Bounds on the charge gap of a C₁₂H₁₂ non-Kekulé diradical with one pentagon in the Hubbard model

The molecule is C₁₂H₁₂, with the SMILES [CH2]C(=C)C([CH2])=C1C=CC=C1C=C. Its 12 carbons, numbered in that order, have one π orbital each, and the 12 bonds are 1–2–3, 4–5, 6–7–…–12, 2–4, 4–6 and 6–10. The Hamiltonian is H = −t Σ hᵢⱼ + U Σ nᵢ↑nᵢ↓, where hᵢⱼ = Σσ (c†ᵢσ cⱼσ + h.c.) hops along a bond. Here t = 1 and U = 4, so energies are in units of t.

E(N) is the lowest energy of this finite lattice model with N π electrons and any spin. We bound Δ = E(13) + E(11) − 2E(12), the model's ionization energy less its electron affinity.

Bounds are rounded outwards (lower ones down, upper ones up). Differences and percentages come from the printed numbers.

The Hückel levels are −2.343, −1.833, −1.272, −1, −0.471, −0.365, 0, 0.673, 1, 1.564, 1.814 and 2.233, so 12 free electrons close a shell below a gap of 0.365. Atom by atom, the frontier orbitals are (0.10, 0.04, 0.10, −0.18, −0.50, 0.39, −0.05, −0.41, −0.10, 0.38, −0.16, −0.44) at −0.365 and (0.71, 0, −0.71, 0, 0, 0, 0, 0, 0, 0, 0, 0) at 0.

energy | N = 11 | N = 12 | N = 13 | second difference
free electrons | −14.203 | −14.568 | −14.568 | 0.365
least interaction energy | 0 | 0 | 4 | 4
best determinant found (upper bounds) | −6.295 | −5.226 | −2.503 | 1.654
Lanczos vector (upper bounds) | −7.661 | −6.474 | −4.152 | 1.135

The Lanczos vectors have spins 1/2, 0 and 1/2. To prove Δ > 0, lower bounds on E(11) and E(13) must add up to more than 2×(−6.474) = −12.948. For each N we minimize ⟨H⟩ over moments for which ⟨A†B⟩ is a positive semidefinite matrix and ⟨A†(Σnᵢ − N)⟩ = 0, averaging over the symmetry (1↔3), and verify the dual solution in interval arithmetic. For N = 11 and 13 every multiplet has a member with total Sᶻ = ½, so that is fixed too. Rung 0 draws A and B from 1, cᵢσ, nᵢ, nᵢ↑nᵢ↓, cᵢ↑cᵢ↓ and the spins Sᵢ, and each later rung adds a family, all together with adjoints, spin-rotated images and i ↔ j.

rung | added | most moments | seconds | E(11) ≥ | E(12) ≥ | E(13) ≥ | Δ ≥ | Δ ≤
0 | – | 758 | 1.6 | −14.125 | −14.126 | −10.568 | −11.745 | 16.439
1 | nᵢ↓cᵢ↑ on the 12 atoms | 1092 | 2.5 | −9.136 | −7.824 | −5.224 | −1.412 | 3.835
2 | Sᶻᵢcⱼ↑ + S⁻ᵢcⱼ↓ on the 12 bonds | 2353 | 19 | −8.412 | −7.104 | −4.627 | −0.091 | 2.395
3 | c†ⱼ↓cᵢ↑cᵢ↓ on the 12 bonds | 4284 | 94 | −8.362 | −7.091 | −4.589 | −0.003 | 2.369

No rung decides the sign of Δ, which the trial states put at 1.135. The last brackets on the three energies are 0.701, 0.617 and 0.437 wide, which makes that on Δ 2.372 wide, or 209% of the trial states' |Δ|.

Rung 2 gives these bounds when it is told less about the sector.

rung 2 with | E(11) ≥ | E(12) ≥ | E(13) ≥ | Δ ≥ | Δ ≤
no condition on Sᶻ | −8.433 | −7.104 | −4.676 | −0.161 | 2.395
only ⟨Σnᵢ⟩ = N | −8.433 | −7.104 | −4.676 | −0.161 | 2.395

These are some of the last rung's uncertified moments, with the symmetry-averaged trial states' in brackets.

moment | N = 11 | N = 12 | N = 13
⟨n₁⟩ | 0.943 (0.986) | 0.998 (0.999) | 1.034 (1.005)
⟨n₂⟩ | 0.910 (0.979) | 0.996 (0.998) | 1.056 (1.008)
⟨n₄⟩ | 0.893 (0.905) | 0.996 (0.989) | 1.077 (1.043)
⟨n₅⟩ | 0.927 (0.941) | 0.996 (0.995) | 1.054 (1.041)
⟨n₆⟩ | 0.889 (0.853) | 1.005 (0.984) | 1.138 (1.176)
⟨n₇⟩ | 0.908 (0.867) | 1.004 (1.023) | 1.125 (1.155)
⟨n₈⟩ | 0.918 (0.901) | 1.002 (0.994) | 1.123 (1.153)
Σ⟨nᵢ↑nᵢ↓⟩ | 0.772 (0.883) | 1.056 (1.115) | 1.831 (1.946)

For other values of U rung 2 gives:

U | E(11) | E(12) | E(13) | Δ ≥ | trial Δ | Δ ≤
1 | [−11.973, −11.822] | [−11.807, −11.627] | [−11.436, −11.378] | −0.155 | 0.054 | 0.414
2 | [−10.439, −9.979] | [−9.834, −9.440] | [−8.801, −8.615] | −0.360 | 0.286 | 1.074
8 | [−6.383, −5.420] | [−4.303, −3.707] | [1.528, 2.271] | 2.559 | 4.265 | 5.457
16 | [−4.907, −3.943] | [−2.290, −1.931] | [11.072, 11.895] | 10.027 | 11.814 | 12.532